Three charges in a plane: finding a lower bound with a short, complete proof

Particles 1 and 2 move in the xy plane with masses 1 and 4 and charges −1 and −1, around a fixed particle 3 of charge 4. The distances of 1 and 2 from 3 are a and b, and from each other u. Throughout, ∇² stands for Σ∇ᵢ²/mᵢ and ∇f·∇g for Σ∇ᵢf·∇ᵢg/mᵢ, summed over the moving particles. E is the ground-state energy. In units with ħ = 1, in which the Coulomb energy of unit charges at unit distance is 1,
  H = −∇²/2 + V, with V = −4/a − 4/b + 1/u.
A large variational calculation gives E ≈ −147.050 (computed), and the continuum starts at −128. The task is to prove a lower bound without a basis set.

The configurations are |a − b| ≤ u ≤ a + b. The cosines of the triangle's angles at 1, 2 and 3 are c₁ = (a² + u² − b²)/(2au), c₂ = (b² + u² − a²)/(2bu) and c = (a² + b² − u²)/(2ab). The lowest state is unique and has no nodes, so it is a function of a, b and u. With Δ = ∇²,
  |∇a|² = 1, |∇b|² = 1/4, |∇u|² = 5/4, ∇a·∇b = 0, ∇a·∇u = c₁, ∇b·∇u = c₂/4, Δa = 1/a, Δb = 1/(4b), Δu = 5/(4u).

The local energy of φ = exp(−S) is
  W = Hφ/φ = V + ΔS/2 − |∇S|²/2.
For any state ψ of this form, integration by parts gives ⟨ψ|H − W|ψ⟩ = ∫|∇ψ − ψ∇φ/φ|²/2 ≥ 0, so E ≥ inf W (Barta's inequality). Here S must be finite inside the region. It may have cusps, but no kink across a surface, which would add a delta function to W. To be checked by hand, the proof must be short, so allow at most 30 terms in the numerator of W minus a constant, as one fraction in a, b and u. Limits are for ε → 0⁺. Proved bounds are rounded outwards.

A beam search adds simple terms to S one at a time, within that limit, with constants sized from the variational calculation. At each step it keeps up to three forms of S, judged by their gap to the computed E and the length of the numerator, and in all it tries about 40. The steps below retrace the winning form, and show in hindsight that all but the last fall short of the final bound. Each new term is compared with others that are picked afterwards, from those that do clearly worse, or from the best few of those that are too long for the search.

Start with S = αa + βb, for which
  W = (α − 8)/(2a) + (β − 32)/(8b) + 1/u − α²/2 − β²/8.
A search over simple configurations finds a few that bound inf W from above.
  At a = ε, b = 0.05, u = 0.05 + ε (particle 1 at 3, in line on opposite sides of 3), εW tends to C₁ = α/2 − 4, which must not be negative.
  At a = 1/ε + ε, b = ε, u = 1/ε (particle 2 at 3, particle 1 far away, in line on the same side of 3), εW tends to C₂ = β/8 − 4, which must not be negative.
  At a = 2/ε, b = 1/ε, u = 1/ε (both far away, in line on the same side of 3), W tends to W₁ = −α²/2 − β²/8.
So inf W ≤ W₁ + 14C₁ + 54C₂ = −α²/2 − β²/8 + 7α + 27β/4 − 272 = −1251/8 − (α − 7)²/2 − (β − 27)²/8. Whatever the coefficients, that is at most −156.3.

Some candidates for a term γf, with all the coefficients optimized (computed):
  f | terms in the numerator | best γ | inf W
  ab/(a + b) | 16 | 1.1 | −154.7
  (a − b)²/(0.1 + a + b)² | 70 | no gain (meaning under about 1% of what is left to gain)
The winning form has f = ab/(a + b), for which Δf = (a − b)(a³ − 4b³)/(4ab(a + b)³), so that S = αa + βb + γab/(a + b).
The optimum has α ≈ 7.31, β ≈ 30.9 and γ ≈ 1.05. To leave room to round the coefficients, aim for E ≥ −156.

Round the coefficients to fractions one at a time, optimizing the rest again. Repeat with larger denominators, and keep the shortest proof found. With S = 22a/3 + 31b + ab/(a + b),
  ∂S/∂a = 22/3 + b/(a + b) − ab/(a + b)² = (22a² + 44ab + 25b²)/(3(a + b)²)
  ∂S/∂b = 31 + a/(a + b) − ab/(a + b)² = (32a² + 62ab + 31b²)/(a + b)²
  ∂S/∂u = 0
  ΔS = 22/(3a) + 31/(4b) + a/(4b(a + b)) + b/(a(a + b)) − 3a/(4(a + b)²) − 3b/(a + b)² + 5ab/(2(a + b)³)
Multiply W + 156 by D = 72abu(a + b)⁴, which is positive, one part at a time:
  D(V + 156) = 72a⁵b − 288a⁵u + 288a⁴b² − 1440a⁴bu + 432a³b³ − 2880a³b²u + 288a²b⁴ − 2880a²b³u + 72ab⁵ − 1440ab⁴u − 288b⁵u + 11232a⁵bu + 44928a⁴b²u + 67392a³b³u + 44928a²b⁴u + 11232ab⁵u
  DΔS/2 = 288a⁵u + 1380a⁴bu + 2721a³b²u + 2664a²b³u + 1335ab⁴u + 300b⁵u
  D|∇S|²/2 = 4abu(22a² + 44ab + 25b²)² + 9abu(32a² + 62ab + 31b²)²
    = 11152a⁵bu + 43456a⁴b²u + 64596a³b³u + 43396a²b⁴u + 11149ab⁵u
  N = D(W + 156) = 72a⁵b + 288a⁴b² − 60a⁴bu + 432a³b³ − 159a³b²u + 288a²b⁴ − 216a²b³u + 72ab⁵ − 105ab⁴u + 12b⁵u + 80a⁵bu + 1472a⁴b²u + 2796a³b³u + 1532a²b⁴u + 83ab⁵u
Take out squares, and factors that can't be negative in any configuration:
  N = b²(7a² + 10ab + 11bu)(b − 2a)² + ab(60a³ + 159a²b + 260ab² + 61b³)(a + b − u) + 12a⁵b + 41a⁴b² + a³b³ + ab⁵ + b⁵u + 80a⁵bu + 1472a⁴b²u + 2796a³b³u + 1532a²b⁴u + 83ab⁵u
In the final forms, every term is a product of squares and of factors that are nonnegative in the allowed ranges, so W ≥ −156 everywhere, and E ≥ −156.